A particle in a pentomino

· A ·
B C D
E · ·

A to E are unit squares. Bound the lowest eigenvalue λ of the continuum −∇² in the lettered region, with ψ = 0 on its walls. How much does λ rise when one square is removed?

Bounds, including those on each rise, are rounded outwards (lower ones down, upper ones up). Gaps and rises come from the printed bounds.

Enlarging the region lowers λ, so the enclosing 3×3 box gives λ ≥ π²(1/9 + 1/9) ≥ 2.193. Rounding it into a disc of the same area 5 also lowers it (Faber–Krahn), so λ ≥ 2.4048²π/5 ≥ 3.633. Along a wall-to-wall chord of length ℓ, the kinetic energy is at least π²/ℓ² per unit probability. Summed over the axis-parallel chords through a point, 1/ℓ² is 1/9 + 1/4 = 13/36 in B and C; 1/9 + 1 = 10/9 in D; 1/4 + 1 = 5/4 in A and E. So λ ≥ 13π²/36 ≥ 3.564.

The inscribed 3×1 rectangle BCD gives λ ≤ 10π²/9 ≤ 10.97. A better trial state mixes the normalized ground states of three rectangles, each extended by zero: u₁ on BCD (3×1, level 10.97), u₂ on AC (1×2, level 12.34) and u₃ on BE (1×2, level 12.34). Where they overlap, (∫uᵢuⱼ, ∫∇uᵢ·∇uⱼ) is (0.429, 1.54) for u₁u₂; (0.214, 0.767) for u₁u₃. These are rounded to the safe side, and ψ = 10u₁ + 7u₂ + 3u₃ has ∫ψ² ≥ 230.9 and ∫|∇ψ|² ≤ 2074.34, so λ ≤ 8.984.

Hersch's method gives each shared edge its own number p, and adds p∫ψ² over that edge to the energy on one side and −p∫ψ² on the other, which changes nothing in total. Each square then separates into intervals with these Robin coefficients at their ends (∞ at walls), and λ is at least the lowest square's level. The table gives each interval's two coefficients and its ground state, with rounded constants and coordinates measured within the square, and adds up the exact levels, each rounded down.

square | x ends: ground state | y ends: ground state | level ≥
A | (∞, ∞): sin(πx) | (−1.8, ∞): sinh(1.68(1−y)) | 9.86 − 2.82 = 7.04
B | (∞, −0.4): sin(1.26x) | (1.8, ∞): sin(2.25(1−y)) | 1.59 + 5.04 = 6.63
C | (0.4, 1.8): cos(1.26x − 0.31) | (∞, 1.8): sin(2.25y) | 1.59 + 5.04 = 6.63
D | (−1.8, ∞): sinh(1.68(1−x)) | (∞, ∞): sin(πy) | −2.82 + 9.86 = 7.04
E | (∞, ∞): sin(πx) | (∞, −1.8): sinh(1.68y) | 9.86 − 2.82 = 7.04

Hence λ ≥ 6.63, set by B and C. Subdividing tightens this. Each row below uses the optimal p on its grid for the lower bound, and Rayleigh–Ritz with piecewise biquadratic functions for the upper one. Graded parts grow as 1:3:5:… from both ends.

parts per side | numbers p | functions | lower | upper | gap/upper | time
1 | 4 | 9 | 6.73 | 8.03 | 16% | 6 ms
2 equal | 28 | 57 | 7.08 | 7.90 | 10% | 10 ms
4 equal | 136 | 273 | 7.42 | 7.82 | 5.1% | 20 ms
8 equal | 592 | 1185 | 7.61 | 7.79 | 2.3% | 50 ms
8 graded | 592 | 1185 | 7.689 | 7.773 | 1.1% | 60 ms
16 graded | 2464 | 4929 | 7.745 | 7.770 | 0.32% | 0.2 s

The certificate's 6.63 closes 72% of the gap between Faber–Krahn's 3.633 and the upper bound 7.770.

Removing a square can only raise λ. The same method encloses the new level, here for four of the squares, favouring the well-occupied ones, beside the (uncertified) probability that each held before. Rises are measured from [7.745, 7.770].

removed | probability | lower | upper | rise
A | 11% | 9.380 | 9.407 | 20% to 22%
B, which cuts off E | 22% | 9.611 | 9.641 | 23% to 25%
C, which cuts off A and D | 58% | 12.33 | 12.34 | 58% to 60%
D | 6.4% | 8.626 | 8.669 | 11% to 12%